Casimir bounds for Cu₁₆ as a trivalent cage of 5 quadrilaterals, 2 pentagons and 3 hexagons

All 16 sites are Cu²⁺ (s = 1/2). H = Σ J Sᵢ·Sⱼ over 24 bonds (model values, cm⁻¹):
J = 10 on the path 1–2–…–16, 1–4, 1–10, 2–12, 3–13, 5–8, 6–14, 7–15, 9–16, 11–16
Bound E₀, the lowest of its 65,536 energies, by splitting H into solvable pieces.

Bounds are rounded outwards (lower ones down, upper ones up). Gaps, the slack and its shares come from the printed numbers.

If H is a sum of pieces, E₀ is at least the sum of their lowest eigenvalues. S(A) sums the spins on the sites A, so S(A)² = Σ s(s+1) + 2Σ Sᵢ·Sⱼ. Two such spins of sizes a and b, coupled to c (written a ⊗ b → c), have S(A)·S(B) = [c(c+1) − a(a+1) − b(b+1)]/2. Images are under the 4 symmetries generated by (1 12)(4 13)(5 14)(8 15)(9 16)(10 11) and (1 8)(2 7)(3 6)(4 5)(9 10)(11 16)(12 15)(13 14).

Minimizing each bond, E₀ ≥ −24×10×(1/2)×(1/2 + 1) = −180. That would need S₁·S(2,4,10) = −3×0.75 = −2.25, below its minimum −1.25.

A star is a site with some of its neighbours. A linear program shares the couplings among stars:
  5 S₁·S(2,4,10) ≥ −5×(1/2)×(3/2 + 1) = −6.25; likewise S₈·S(5,7,9), S₁₂·S(2,11,13) and S₁₅·S(7,14,16)
  5 S₂·S(1,3,12) ≥ −5×(1/2)×(3/2 + 1) = −6.25; likewise S₇·S(6,8,15)
  5 S₃·S(2,4,13) ≥ −5×(1/2)×(3/2 + 1) = −6.25; likewise S₆·S(5,7,14)
  5 S₄·S(1,3,5) ≥ −5×(1/2)×(3/2 + 1) = −6.25; likewise S₅·S(4,6,8), S₁₃·S(3,12,14) and S₁₄·S(6,13,15)
  5 S₉·S(8,10,16) ≥ −5×(1/2)×(3/2 + 1) = −6.25; likewise S₁₀·S(1,9,11), S₁₁·S(10,12,16) and S₁₆·S(9,11,15)
Pairs in several pieces get their full J: 2×5 = 10 on 1–2, 1–4, 1–10, 2–3, 3–4, 4–5, 9–10, 9–16 (and pairs equivalent by symmetry). So E₀ ≥ −4×6.25 − 2×6.25 − 2×6.25 − 4×6.25 − 4×6.25 = −100. Bicliques such as S(1,3)·S(2,4) gain nothing.

Any state's mean energy bounds E₀ from above. A collinear state with 2, 4, 6, 8, 9, 11, 13, 15 down frustrates 1–10, 8–9 and gives −22×2.5 + 2×2.5 = −50. In a coupled state Sᵢ acts as gᵢS(A) (projection theorem), with g = 1 at first. Joining A to B adds the energy K times the product S(A)·S(B), where K = Σ J gᵢgⱼ over the bonds between them:
  Align S(2,4) to 1: g = 1/2.
  Align S(3,12) to 1: g = 1/2.
  Align S(6,8) to 1: g = 1/2.
  Align S(7,14) to 1: g = 1/2.
  Align S(9,11) to 1: g = 1/2.
  Align S(10,16) to 1: g = 1/2.
  S₅ with S(6,8), 1/2 ⊗ 1 → 1/2: product (0.75 − 0.75 − 2)/2 = −1, K = 2×10×(1/2) = 10, energy −10; g scales by (0.75 − 1)/0.75 = −1/3 and 4/3.
  S(9,11) with S(10,16), 1 ⊗ 1 → 0: product (0 − 2 − 2)/2 = −2, K = 4×10×(1/2)×(1/2) = 10, energy −20.
  S(3,12) with S₁₃, 1 ⊗ 1/2 → 1/2: product (0.75 − 2 − 0.75)/2 = −1, K = 2×10×(1/2) = 10, energy −10; g scales by (2 − 1)/0.75 = 4/3 and −1/3.
  S(5,6,8) with S₁₅, 1/2 ⊗ 1/2 → 1: product (2 − 0.75 − 0.75)/2 = 0.25, K = 0, energy 0; g scales by 1/2 and 1/2.
  S₁ with S(3,12,13), 1/2 ⊗ 1/2 → 1: product (2 − 0.75 − 0.75)/2 = 0.25, K = 0, energy 0; g scales by 1/2 and 1/2.
  S(5,6,8,15) with S(7,14), 1 ⊗ 1 → 0: product (0 − 2 − 2)/2 = −2, K = 3×10×(1/3)×(1/2) + 2×10×(1/2)×(1/2) = 10, energy −20.
  S(1,3,12,13) with S(2,4), 1 ⊗ 1 → 0: product (0 − 2 − 2)/2 = −2, K = 2×10×(1/2)×(1/2) + 3×10×(1/3)×(1/2) = 10, energy −20.
So E₀ ≤ −2×10 − 3×20 = −80, with S = 0.

method | certified E₀ | relative gap to −88.303
24 bonds | ≥ −180.000 | 104%
+ 64 stars | ≥ −100.000 | 13%
+ 5 bicliques | ≥ −100.000 | 13%
+ mixtures of S(A)², S(B)², S(A)·S(B) on pairs, ≤ 6 connected sites, stars or bicliques (0.3 s) | ≥ −99.380 | 13%
SDP, ⟨O†O⟩ ≥ 0 for O linear in the spins (37 moments, <0.1 s) | ≥ −163.517 | 85%
SDP, O quadratic (1465 moments, 3 s) | ≥ −89.802 | 1.7%
collinear | ≤ −50.000 | 43%
coupled | ≤ −80.000 | 9.4%
matrix-product state (70 multiplets kept, S = 0, 1 s) | ≤ −88.303 | 0

Uncertified ⟨Sᵢ·Sⱼ⟩, averaged over images, in the matrix-product state (coupled state in brackets): −0.362 (−0.417) on 1–2, −0.478 (−0.500) on 1–4, −0.217 (0.000) on 1–10, −0.436 (−0.333) on 2–3, −0.362 (−0.417) on 3–4, −0.284 (0.000) on 4–5, −0.509 (−0.500) on 9–10, −0.350 (−0.500) on 9–16. The last split's slack, −88.303 + 100 = 11.697, divides among its pieces by how far their means in that state (from unrounded correlations) exceed their minima:
piece | mean | minimum | share with images
5 S₁·S(2,4,10) | −5.28 | −6.25 | 33%
5 S₉·S(8,10,16) | −5.38 | −6.25 | 30%
5 S₄·S(1,3,5) | −5.62 | −6.25 | 22%
5 S₂·S(1,3,12) | −5.79 | −6.25 | 8%
5 S₃·S(2,4,13) | −5.80 | −6.25 | 8%
Rounding makes the shares total 101%.